Barta bounds for the 3pσ level of He⁺ beside an antiproton at R = 3

An electron in ℝ³ has H = −½Δ − 2/r_A + 1/r_B in atomic units, with A and B fixed 3 apart. With ξ = (r_A+r_B)/3 and η = (r_B−r_A)/3, 3pσ is f(ξ)g(η), where f has one node and g has one node. We enclose its energy E without any integral.

Bounds are rounded outwards (lower ones down, upper ones up). Gaps come from the printed bounds.

For E = −(2/9)p², 2r_Ar_B(H−E) acts on fg as the sum of
X = −(ξ²−1)∂² − 2ξ∂ + p²(ξ²−1) − 3ξ and Y = −(1−η²)∂² + 2η∂ + p²(1−η²) − 9η.
X's second eigenvalue α and Y's second β grow with p and cancel at 3pσ, so α + β ≥ 0 at some p proves E ≥ −(2/9)p². Barta's inequality, applied between the nodes, keeps them within the ranges of Xf/f and Yg/g for trial functions with the right numbers of nodes. These ratios have poles unless Xf and Yg vanish at the nodes.

From below, take p = 0.527, t = (ξ−1)/(ξ+1) in [0,1), and f = (ξ+1)^(1.847) e^(−0.527ξ)h(t). Then Xf/f has the term (1.054×2.847 − 3)ξ ≥ 0.000738, and the rest is −3.7937 − 3.4114t − [t(1−t)²h″ + (1 − 0.414t − 2.694t²)h′]/h. Put h = (t−0.5493)exp(∫v dt) with v = ℓ + (t−0.5493)(−0.032), where ℓ ≈ 0.1805 has the least degree that makes Xf vanish at 0.5493. That makes the rest
−2.1713 − 0.0230t + 0.0585t² − 0.0558t³ + 0.0147t⁴ − 0.0010t⁵,
whose turning and end values are −2.1713 at t = 0, −2.1744 at 0.36, −2.1743 at 0.55 and −2.1780 at 1. Adding the ξ term's 0.000738, α ≥ −2.178.
Put g = (η−0.749)exp(∫v dη) with v = ℓ + (η−0.749)(−0.464 + 0.251η − 0.127η²), where ℓ ≈ 1.7062 has the least degree that makes Yg vanish at 0.749. Then Yg/g = 0.2777 − 9η − 0.2777η² − (1−η²)(3.5656 − 1.9858η + 1.4658η² − 0.9730η³ + 0.2854η⁴ − 0.0879η⁵ + 0.0161η⁶) + 2η(2.0537 − 0.6520η + 0.3461η² − 0.127η³) − (−5.4838 − 2.9103η + 0.674η² − 0.502η³ + 0.254η⁴), the last bracket coming from differentiating the factor (η−0.749). That is
2.1959 + 0.0035η − 0.1558η² + 0.1815η³ + 0.6724η⁴ − 0.8851η⁵ + 0.2693η⁶ − 0.0879η⁷ + 0.0161η⁸,
whose turning and end values are 3.7859 at η = −1, 2.1831 at −0.34, 2.1959 at 0.01, 2.1913 at 0.30, 2.2337 at 0.85 and 2.2098 at 1. So β ≥ 2.183, α + β ≥ 0.005, and E ≥ −(2/9)(0.527)² ≥ −0.06172. Here and below, coefficients are shown rounded, but each step and value uses the exact ones.

From above, take p = 0.515, and f = (ξ+1)^(1.91) e^(−0.515ξ)h(t). Then Xf/f has the term (1.03×2.91 − 3)ξ ≤ −0.0027, and the rest is −3.877 − 3.648t − [t(1−t)²h″ + (1 − 0.24t − 2.82t²)h′]/h. Put h = (t−0.568)exp(∫v dt) with v = ℓ + (t−0.568)(−0.05), where ℓ ≈ 0.218 has the least degree that makes Xf vanish at 0.568. That makes the rest
−2.363 − 0.007t + 0.092t² − 0.103t³ + 0.030t⁴ − 0.003t⁵,
whose turning and end values are −2.363 at t = 0, −2.363 at 0.04, −2.350 at 0.78 and −2.353 at 1. Adding the ξ term's −0.0027, α ≤ −2.35.
Put g = (η−0.75)exp(∫v dη) with v = ℓ + (η−0.75)(−0.52 + 0.43η − 0.31η²), where ℓ ≈ 1.714 has the least degree that makes Yg vanish at 0.75. Then Yg/g = 0.265 − 9η − 0.265η² − (1−η²)(3.586 − 2.221η + 2.568η² − 2.421η³ + 0.961η⁴ − 0.411η⁵ + 0.096η⁶) + 2η(2.104 − 0.843η + 0.663η² − 0.31η³) − (−5.611 − 2.569η + 0.42η² − 0.86η³ + 0.62η⁴)
= 2.291 − 0.002η − 1.353η² + 2.385η³ + 0.367η⁴ − 2.010η⁵ + 0.865η⁶ − 0.411η⁷ + 0.096η⁸,
whose turning and end values are 2.304 at η = −1, 1.333 at −0.77, 2.291 at −0.0008, 2.217 at 0.44, 2.297 at 0.85 and 2.229 at 1. So β ≤ 2.31, α + β ≤ −0.04, and E ≤ −(2/9)(0.515)² ≤ −0.0589.

At p = 0.527, α's floor −2.178 becomes −2.60 with the node 0.5493 at 0.5393, −2.37 with the node 0.5493 at 0.5593 and −2.186 without the coefficient −0.032. At p = 0.527, β's floor 2.183 becomes 0.17 with the node 0.749 at 0.699, −0.05 with the node 0.749 at 0.799, 1.34 without the coefficient −0.464, 1.99 without the coefficient 0.251 and 2.13 without the coefficient −0.127. Without (ξ+1)^(1.847), Xf/f would fall like −1.946ξ and give no bound.

Tuning p, the nodes and the polynomials in the two exponents, of the listed degrees in t and η, gives these bounds on E. It starts from a fit to the finite-difference results below. The slack is how far the floors lie under α and β at the true p.
degrees | lower | upper | gap/(−E) | slack under α, β | time
1, 1 | −0.0720 | −0.0297 | 69% | 0.01, 0.7 | 0.2 s
1, 2 | −0.0636 | −0.0470 | 27% | 0.01, 0.2 | 0.1 s
2, 3 | −0.0620 | −0.0577 | 7.0% | 0.0009, 0.06 | 0.1 s
2, 4 | −0.0615 | −0.0598 | 2.8% | 0.0009, 0.02 | 0.1 s
3, 5 | −0.06127 | −0.06074 | 0.87% | 2×10⁻⁵, 0.008 | 0.1 s
4, 7 | −0.061169 | −0.061086 | 0.14% | 2×10⁻⁶, 0.002 | 0.2 s
5, 9 | −0.061151 | −0.061136 | 0.025% | <10⁻⁶, 0.0004 | 0.3 s

Finite differences, uncertified, give E ≈ −0.0611456 and α = −β ≈ −2.211, with f vanishing at t ≈ 0.553 and g vanishing at η ≈ 0.749.